Proving Temple's hypothesis for ¹Σ⁺, ³Σ⁺ and ³Π in two electrons on charges 3/2 and 1 at R = 0.8 bohr

Two electrons move in the continuum around fixed point charges: X(1) and X(2) are a distance R apart, where R = 0.8. In atomic units Ĥ = h₁ + h₂ + 1/r₁₂, with h = −∇²/2 − (3/2)/r_X(1) − 1/r_X(2). Energies omit the Coulomb energy among the centres, (3/2)/0.8 = 1.875. The point group is C∞v, of whose rotations about the z axis only multiples of 45° are used to sort the states. In each of the sectors ¹Σ⁺ (totally symmetric), ³Σ⁺ and ³Π (transforming like x), the levels are E₀ ≤ E₁ ≤ …, with each multiplet counted once. How much repulsion must a bound on E₁ keep for Temple's inequality to bound E₀?

Bounds are rounded outwards (lower ones and ρ down, upper ones up). Gaps and widths come from the printed numbers, and the gaps are rounded up.

For a normalized ψ of K symmetrized correlated Gaussians, λ = ⟨Ĥ⟩ is an upper bound and r = (Ĥ − λ)ψ is the residual. If λ < ρ ≤ E₁, then (Ĥ − E₀)(Ĥ − ρ) ≥ 0, which gives Temple's E₀ ≥ λ − ‖r‖²/(ρ − λ). Even with half its kinetic energy, h is certified to stay above −3.7. So with T the electrons' kinetic energy and any s > 0, Ĥ + c ≥ (T + s)/2 for c = 7.4 + s/2. Dividing the product by Ĥ + c discounts the residual's short wavelengths, and gives the weighted bound E₀ ≥ λ − μ(ρ + c)/(ρ − λ) for a certified μ ≥ 2⟨r|(T + s)⁻¹|r⟩. Both norms are rounded up far enough to cover the rounding of λ.

The states of h below −0.163 are counted by the eigenvalues above 1 of its Birman–Schwinger kernel. Expanding that in 1300 Sturmians, with a bound on the rest, shows that eigenvalue number 31 is at most 0.898, so there are only 30: 10×σ + 6×π + 3×δ + φ. Gaussian orbitals |i⟩ approximate those, and 5×σ + 3×π + δ more, marked °, allow for correlation. Bounds on their residuals prove h ≥ Σ eᵢ|i⟩⟨i| − 0.163(1 − P), where P projects on all 43. These are the main ones used below, with their radius about the centre of charge, their mean inverse distance from each kind of centre (which shows where they sit) and their e:

orbital | √⟨r²⟩ | ⟨1/r_X(1)⟩ | ⟨1/r_X(2)⟩ | e
1σ | 0.920 | 1.68 | 1.39 | −2.3052
2σ | 1.95 | 0.75 | 0.80 | −0.8763
1π | 2.32 | 0.57 | 0.56 | −0.7425
3σ | 3.03 | 0.50 | 0.46 | −0.6663
4σ | 5.0 | 0.31 | 0.32 | −0.3724
5σ | 4.4 | 0.28 | 0.29 | −0.3518
2π | 4.5 | 0.28 | 0.28 | −0.3493
3π | 5.6 | 0.26 | 0.26 | −0.3358
4π | 8.9 | 0.16 | 0.16 | −0.1963
5π | 7.6 | 0.16 | 0.16 | −0.1960
6π | 10 | 0.15 | 0.15 | −0.1905
12σ° | 5.8 | 0.42 | 0.38 | −0.0261
9π° | 1.6 | 1.30 | 1.09 | 1.1790
15σ° | 1.4 | 2.87 | 1.20 | 1.6655

Without repulsion a configuration has its bare energy, the sum of its e. A state with an electron outside P is only known to lie above −2.3052 − 0.163 = −2.4682, a ceiling on every bound from these orbitals. Bazley's projection restores part of the repulsion: by Cauchy–Schwarz, 1/r₁₂ is at least the operator that is (Q r₁₂ Q)⁻¹ on a set Q of configurations and 0 elsewhere, so that replacement lowers every level. A bound is set either by an eigenvalue of the matrix inside Q or by something left outside. Q starts from the lowest two configurations. Each later step adds the lowest one outside if that holds the bound down, and otherwise the one that gains most at that step. The first few give a certificate: with their bare energies D on a diagonal and a rounded matrix M ≥ Q r₁₂ Q, completing squares in D + M⁻¹ − x leaves as many negative ones as there are eigenvalues below x. That is done with the exact M⁻¹ and shown rounded, without terms under 0.0005, and rounding M and x can leave it a little below the table's row for the same configurations. The conclusions use each table's last row, and not these short certificates. Each table also shows how far below λ the two bounds on E₀ fall with that ρ, rounded up.

¹Σ⁺ has 15·16/2 (σ⊗σ) + 9·10/2 (π⊗π) + 4·5/2 (δ⊗δ) + 1·2/2 (φ⊗φ) = 176 configurations. With K = 256 (41 s), λ = −3.58819242, ‖r‖² = 0.0249, s = 2, c = 8.4 and μ = 3.85×10⁻⁷.

added to Q | its bare energy | ρ set by | ρ | ρ − λ | Temple gap | weighted gap
nothing |  | 1σ 2σ | −3.182 | 0.40619242 | 0.0614 | 0.00000495
(1σ)² | −2.3052 − 2.3052 = −4.6104 | 1σ 2σ | −3.182 | 0.40619242 | 0.0614 | 0.00000495
1σ 2σ | −2.3052 − 0.8763 = −3.1815 | 1σ 3σ | −2.972 | 0.61619242 | 0.0405 | 0.00000340
1σ 3σ | −2.3052 − 0.6663 = −2.9715 | 1σ 4σ | −2.678 | 0.91019242 | 0.0274 | 0.00000243
1σ 4σ | −2.3052 − 0.3724 = −2.6776 | 1σ 5σ | −2.657 | 0.93119242 | 0.0268 | 0.00000238
1σ 5σ | −2.3052 − 0.3518 = −2.6570 | Q's matrix | −2.636 | 0.95219242 | 0.0262 | 0.00000234
1σ 15σ° | −2.3052 + 1.6655 = −0.6397 | Q's matrix | −2.632 | 0.95619242 | 0.0261 | 0.00000233
all 176 |  | Q's matrix | −2.609 | 0.97919242 | 0.0255 | 0.00000228

Dropping the repulsion already gives ρ > λ. For the first three, with x = −2.63:

rows of M | rows of M⁻¹, to four decimals | diagonal of D + M⁻¹ − x
1.173  −0.056  −0.324 | 0.8806  0.0243  0.0976 | −1.0998
−0.056  1.811  0.055 | 0.0243  0.5532  −0.0078 | 0.0017
−0.324  0.055  2.909 | 0.0976  −0.0078  0.3548 | 0.0133

The quadratic form is about −1.100(v₁ − 0.022v₂ − 0.089v₃)² + 0.0219(v₃ − 0.255v₂)² + 0.0008v₂². Outside Q nothing is below 1σ 4σ at −2.6776, so E₁ ≥ −2.6776.

³Σ⁺ has 15·14/2 (σ⊗σ) + 9·8/2 (π⊗π) + 4·3/2 (δ⊗δ) = 147 configurations. With K = 256 (39 s), λ = −2.674139, ‖r‖² = 0.0315, s = 2, c = 8.4 and μ = 3.16×10⁻⁶.

added to Q | its bare energy | ρ set by | ρ | ρ − λ | Temple gap | weighted gap
nothing |  | 1σ 3σ | −2.972 | −0.297861 | no bound | no bound
1σ 2σ | −2.3052 − 0.8763 = −3.1815 | Q's matrix | −2.710 | −0.035861 | no bound | no bound
1σ 3σ | −2.3052 − 0.6663 = −2.9715 | 1σ 4σ | −2.678 | −0.003861 | no bound | no bound
1σ 4σ | −2.3052 − 0.3724 = −2.6776 | 1σ 5σ | −2.657 | 0.017139 | 1.84 | 0.001059
1σ 5σ | −2.3052 − 0.3518 = −2.6570 | Q's matrix | −2.633 | 0.041139 | 0.766 | 0.000443
1σ 12σ° | −2.3052 − 0.0261 = −2.3313 | Q's matrix | −2.631 | 0.043139 | 0.731 | 0.000423
1π 9π° | −0.7425 + 1.1790 = 0.4365 | Q's matrix | −2.629 | 0.045139 | 0.698 | 0.000405
all 147 |  | Q's matrix | −2.619 | 0.055139 | 0.572 | 0.000332

In this order it takes three configurations to lift ρ above λ. For the first three, with x = −2.635:

rows of M | rows of M⁻¹, to four decimals | diagonal of D + M⁻¹ − x
2.13  −0.04  −0.54 | 0.4835  0.0058  0.0547 | −0.0630
−0.04  2.97  0.04 | 0.0058  0.3368  −0.0022 | 0.0003
−0.54  0.04  4.77 | 0.0547  −0.0022  0.2159 | 0.1733

The quadratic form is about 0.173(v₃ + 0.316v₁ − 0.013v₂)² − 0.0803(v₁ − 0.080v₂)² + 0.0008v₂². Outside Q nothing is below 1σ 5σ at −2.6570, so E₁ ≥ −2.657.

³Π has 15·9 (σ⊗π) + 9·4 (π⊗δ) + 4·1 (δ⊗φ) = 175 configurations. With K = 256 (53 s), λ = −2.605356, ‖r‖² = 0.0399, s = 2, c = 8.4 and μ = 3.69×10⁻⁶. This ψ also reaches ³Φ, which Bazley's bound puts above −2.4682.

added to Q | its bare energy | ρ set by | ρ | ρ − λ | Temple gap | weighted gap
nothing |  | 1σ 2π | −2.655 | −0.049644 | no bound | no bound
1σ 1π | −2.3052 − 0.7425 = −3.0477 | 1σ 3π | −2.641 | −0.035644 | no bound | no bound
1σ 2π | −2.3052 − 0.3493 = −2.6545 | Q's matrix | −2.628 | −0.022644 | no bound | no bound
1σ 3π | −2.3052 − 0.3358 = −2.6410 | 1σ 4π | −2.502 | 0.103356 | 0.387 | 0.000211
1σ 4π | −2.3052 − 0.1963 = −2.5015 | 1σ 5π | −2.502 | 0.103356 | 0.387 | 0.000211
1σ 5π | −2.3052 − 0.1960 = −2.5012 | 1σ 6π | −2.496 | 0.109356 | 0.365 | 0.000200
1σ 6π | −2.3052 − 0.1905 = −2.4957 | ceiling | −2.469 | 0.136356 | 0.293 | 0.000161

In this order it takes three configurations to lift ρ above λ. For the first three, with x = −2.43:

rows of M | rows of M⁻¹, to four decimals | diagonal of D + M⁻¹ − x
2.39  −0.04  −0.66 | 0.4334  0.0036  0.0542 | −0.1843
−0.04  4.26  0.04 | 0.0036  0.2348  −0.0013 | 0.0103
−0.66  0.04  5.28 | 0.0542  −0.0013  0.1962 | −0.0148

The quadratic form is about −0.184(v₁ − 0.019v₂ − 0.294v₃)² + 0.0104(v₂ − 0.028v₃)² + 0.0011v₃². Outside Q nothing is below 1σ 4π at −2.5015, so E₁ ≥ −2.5015.

Below, E₀ is enclosed by λ and the smallest gap. Separate Ritz calculations bound E₁ from above. The width of E₀'s enclosure is given relative to the ionization energy (the ion's ground energy, from a separate trial function, less this level's upper bound: −2.305 + 3.588 = 1.283 for ¹Σ⁺, −2.305 + 2.674 = 0.369 for ³Σ⁺, −2.305 + 2.605 = 0.300 for ³Π).

sector | leading configurations of E₀ → E₁ (uncertified) | E₀ | width | E₁ | E₁ − E₀
¹Σ⁺ | (1σ)² (95%) → 1σ 2σ (64%) | [−3.58819470, −3.58819242] | 0.00018% | [−2.609, −2.598] | [0.979, 0.991]
³Σ⁺ | 1σ 2σ (87%) → 1σ 3σ (87%) | [−2.674471, −2.674139] | 0.090% | [−2.619, −2.615] | [0.055, 0.060]
³Π | 1σ 1π (84%) → not identified | [−2.605517, −2.605356] | 0.054% | [−2.469, −2.434] | [0.136, 0.172]

The second Ritz value of ψ's Gaussians, −2.570 in ¹Σ⁺ and −2.432 in ³Π, is above E₁ and would be a false ρ. The lowest triplet is ³Σ⁺, as the same methods give ³Π ≥ −2.605517 and at least −2.4682 in every other sector.